Spin conditions in density-matrix bounds: CaBe, (4e, 8o)

The bond length is set to 2.70 Å. H is the Coulomb Hamiltonian of 4 electrons in the 8 natural orbitals of a CASSCF/def2-TZVP solution, averaged equally over ³B₂ and ¹A₁, with 10 inner orbitals (6 a₁, 2 b₁, 2 b₂) kept full. This finite model is defined by its integrals in double precision, and its lower bounds say nothing about the continuum.

Orbitals (C2v labels; main atomic weights):
1 (a₁): σ; Be 2s 71%, Ca 4s 24%
2 (a₁): σ*; Ca 4s 68%, Be 2s 24%
3 (b₂): π; Be 2p 52%, Ca 4p 43%
4 (a₁): σ; Be 2p 70%, Ca 4p 24%
5 (b₁): π; Be 2p 82%, Ca 4p 14%
6 (b₂): π*; Ca 4p 49%, Be 2p 47%
7 (b₁): π*; Ca 4p 81%, Be 2p 16%
8 (a₁): σ*; Ca 4p 65%, Be 2p 21%

The determinant Φ with occupations |21100000⟩ and unpaired spins up lies at −691.2839 hartree. E is H's lowest triplet eigenvalue, in millihartree (mEh) from there, and −E will be called the correlation energy. How much does each way of imposing the spin tighten the lower bound, and can the bounds order the triplet and the singlet of this H?

Energy bounds are rounded outwards (lower ones down, upper ones up). The gaps and percentages that follow come from the printed numbers.

⟨H⟩ is linear in the one- and two-electron density matrices (the moments), so its minimum under conditions that every state obeys is a lower bound, here certified in interval arithmetic. The minimizing moments are called the optimum. With annihilators a, occupations n = a†a and their total N, ⟨B†B⟩ ≥ 0 for any linear combination B of monomials aa (D), a†a† (Q) or a†a (G). For aaa (T1) or a†aa (T2), the three-electron terms cancel in ⟨B†B + BB†⟩ ≥ 0. T2′ is ⟨B†B + CC†⟩ ≥ 0, where C is of type a†aa and B adds single annihilators to it.

Full CI (96 ³B₂ functions) gives a state Ψ with the leading weights |21100000⟩ 0.874, |01102000⟩ 0.021, |11110000⟩ 0.019, |01120000⟩ 0.016, |20110000⟩ 0.014, |12000100⟩ 0.011 and occupations 1.846, 0.976, 0.982, 0.082, 0.053, 0.040, 0.007, 0.014. Ψ proves E ≤ −50.940 and is numerically exact, so a lower bound's gap to that is its own slack. The lowest singlet (¹A₁, led by |22000000⟩ 0.796, |20020000⟩ 0.060) is at most −73.646 and the lowest quintet (⁵A₂, led by |11101000⟩ 0.913, |11000110⟩ 0.019) is at most 36.1.

With only ⟨X(N − 4)⟩ = 0, for X = 1 or a†a, every spin is admitted, so the singlet caps the bound at −73.646. ⟨X(S_z − 1)⟩ = 0 admits every S ≥ 1. ⟨S²⟩ = 2 on spin-averaged moments admits mixtures, such as 2/3 singlet and 1/3 quintet (2/3×0 + 1/3×6 = 2). Those trial states give 2/3×(−73.646) + 1/3×36.1 ≈ −37.1, which is above E, so this mixture does no harm. One can also fix ⟨S²⟩ together with any S_z of the triplet. In the top component, S_z = 1, which is Ψ's and has 3 ↑ and 1 ↓ electrons, ⟨S₋S₊⟩ = 2 − 1×2 = 0, so ⟨XS₊⟩ = 0 as well.

Lower bounds on E, with gaps over the correlation energy (– was not run):
imposed | moments | DQG | DQG+T1 | DQG+T1+T2′ | seconds | ⟨S²⟩ at DQG
no spin | 352 | −85.4 (68%) | −83.6 (64%) | −74.3 (46%) | 0.09/0.2/1.4 | 0.21
S², averaged | 352 | −69.16 (36%) | −67.21 (32%) | −55.81 (9.6%) | 0.08/0.2/1.2 | 2.00
S_z = 1 alone | 876 | −53.67 (5.4%) | −53.40 (4.8%) | – | 0.5/1 | 2.04
S², S_z = 0 | 876 | −68.57 (35%) | −66.64 (31%) | – | 0.5/0.9 | 2.00
S², S_z = 1, S₊ | 876 | −53.45 (4.9%) | −53.20 (4.4%) | −50.968 (0.055%) | 0.6/1.0/7.3 | 2.00

The top component closes 86% of the averaged DQG gap. In a true triplet, the projection theorem gives that component's n↑, n↓ = n/2 ± 1/2 ⟨s·S⟩ for an orbital with occupation n and spin s. At the DQG optima (uncertified):
orbital | n↑, n↓ in Ψ | top component | averaged n | averaged ⟨s·S⟩ | implied n↑, n↓
1 | 0.941, 0.904 | 0.940, 0.895 | 1.755 | 0.079 | 0.917, 0.838
2 | 0.948, 0.028 | 0.942, 0.032 | 1.105 | 0.858 | 0.982, 0.124
3 | 0.974, 0.008 | 0.935, 0.011 | 0.750 | 0.818 | 0.784, −0.034
4 | 0.062, 0.020 | 0.083, 0.020 | 0.166 | 0.127 | 0.147, 0.020
5 | 0.026, 0.027 | 0.040, 0.028 | 0.140 | 0.104 | 0.122, 0.018
6 | 0.037, 0.004 | 0.039, 0.005 | 0.042 | 0.012 | 0.027, 0.015
7 | 0.005, 0.003 | 0.010, 0.003 | 0.024 | 0.003 | 0.014, 0.011
8 | 0.008, 0.006 | 0.011, 0.006 | 0.018 | −0.001 | 0.009, 0.010
No triplet has n₃↓ = −0.034.

With S_z = 1 alone, the DQG optimum breaks ⟨XS₊⟩ = 0 for X = a†₃↓a₃↑.
term of XS₊ | Ψ | that optimum
a†₁↑a†₃↓a₃↑a₁↓ | 0.001 | 0.003
a†₂↑a†₃↓a₃↑a₂↓ | −0.002 | −0.001
n₃↓ − n₃↑n₃↓ | 0.001 | 0.005
a†₃↓a†₄↑a₄↓a₃↑ | 0.000 | 0.002
a†₃↓a†₅↑a₅↓a₃↑ | 0.000 | 0.003
a†₃↓a†₆↑a₆↓a₃↑ | 0.000 | 0.000
a†₃↓a†₇↑a₇↓a₃↑ | 0.000 | 0.000
a†₃↓a†₈↑a₈↓a₃↑ | 0.000 | 0.000
sum | 0.000 | 0.012

Even in the top component, the DQG optimum violates T1, for example on orbitals 1 [σ], 2 [σ*], 4 [σ], 5 [π], 7 [π*] and 8 [σ*]. Take B₁ = a₈↑a₇↑a₅↑, B₂ = a₈↑a₄↑a₁↑ and B₃ = a₈↑a₂↑a₁↑ (braces are anticommutators).
rounded mean of | Ψ | DQG
{B₁†, B₁} = n₅↑n₇↑n₈↑ + (1−n₅↑)(1−n₇↑)(1−n₈↑) = 1 − n₅↑ − n₇↑ − n₈↑ + n₅↑n₇↑ + n₅↑n₈↑ + n₇↑n₈↑ | 0.9620 | 0.9472
{B₂†, B₂} = n₁↑n₄↑n₈↑ + (1−n₁↑)(1−n₄↑)(1−n₈↑) | 0.0280 | 0.0256
{B₃†, B₃} = n₁↑n₂↑n₈↑ + (1−n₁↑)(1−n₂↑)(1−n₈↑) | 0.0019 | 0.0019
{B₁†, B₂} = [n₈↑ + (1−n₈↑)]a†₅↑a†₇↑a₄↑a₁↑ = a†₅↑a†₇↑a₄↑a₁↑ | 0.0027 | 0.0059
{B₁†, B₃} = [n₈↑ + (1−n₈↑)]a†₅↑a†₇↑a₂↑a₁↑ = a†₅↑a†₇↑a₂↑a₁↑ | −0.0201 | −0.0456
{B₂†, B₃} = [n₁↑n₈↑ − (1−n₁↑)(1−n₈↑)]a†₄↑a₂↑ = −(1 − n₁↑ − n₈↑)a†₄↑a₂↑ | 0.0046 | 0.0042
For B = B₁ − 3B₂ + 15B₃, the last column gives ⟨B†B + BB†⟩ = 0.9472 + 9×0.0256 + 225×0.0019 − 6×0.0059 − 30×0.0456 − 90×0.0042 = −0.1763, against 0.6083 in Ψ. Alone, this 3×3 block gains next to nothing.

There too, the DQG optimum violates T2, for example on orbitals 3 [π] and 6 [π*]. For B = a†₃↓a₆↑a₃↑, {B†, B} = n₃↑(1−n₃↓)n₆↑ + (1−n₃↑)n₃↓(1−n₆↑) = n₃↓ − n₃↑n₃↓ + n₃↑n₆↑ − n₃↓n₆↑ has the mean 0.004 in Ψ, but −0.008 in that optimum. Alone, this inequality gives E ≥ −53.27, closing 7.2% of the gap.

With averaged moments, the DQG optimum violates T1, for example on orbitals 2 [σ*] and 4 [σ]. For B = a₄↑a₂↓a₂↑, {B†, B} = n₂↑n₂↓n₄↑ + (1−n₂↑)(1−n₂↓)(1−n₄↑) = 1 − n₂↑ − n₂↓ − n₄↑ + n₂↑n₂↓ + n₂↑n₄↑ + n₂↓n₄↑ has the mean 0.027 in the averaged Ψ, but −0.020 in that optimum.

The singlet is bounded with averaged moments and ⟨S²⟩ = 0. With the top component's bounds and the two trial energies, that encloses its height above the triplet.
conditions | singlet ≥ | at least | at most
DQG | −83.07 | −83.07 − (−50.940) = −32.130 | −73.646 − (−53.45) = −20.196
DQG+T1 | −81.66 | −81.66 − (−50.940) = −30.720 | −73.646 − (−53.20) = −20.446
DQG+T1+T2′ | −74.067 | −74.067 − (−50.940) = −23.127 | −73.646 − (−50.968) = −22.678
DQG proves that the singlet is the lower of the two in these orbitals, and the last rung pins the splitting to a width of 0.449, or 2.0% of the trial energies' difference.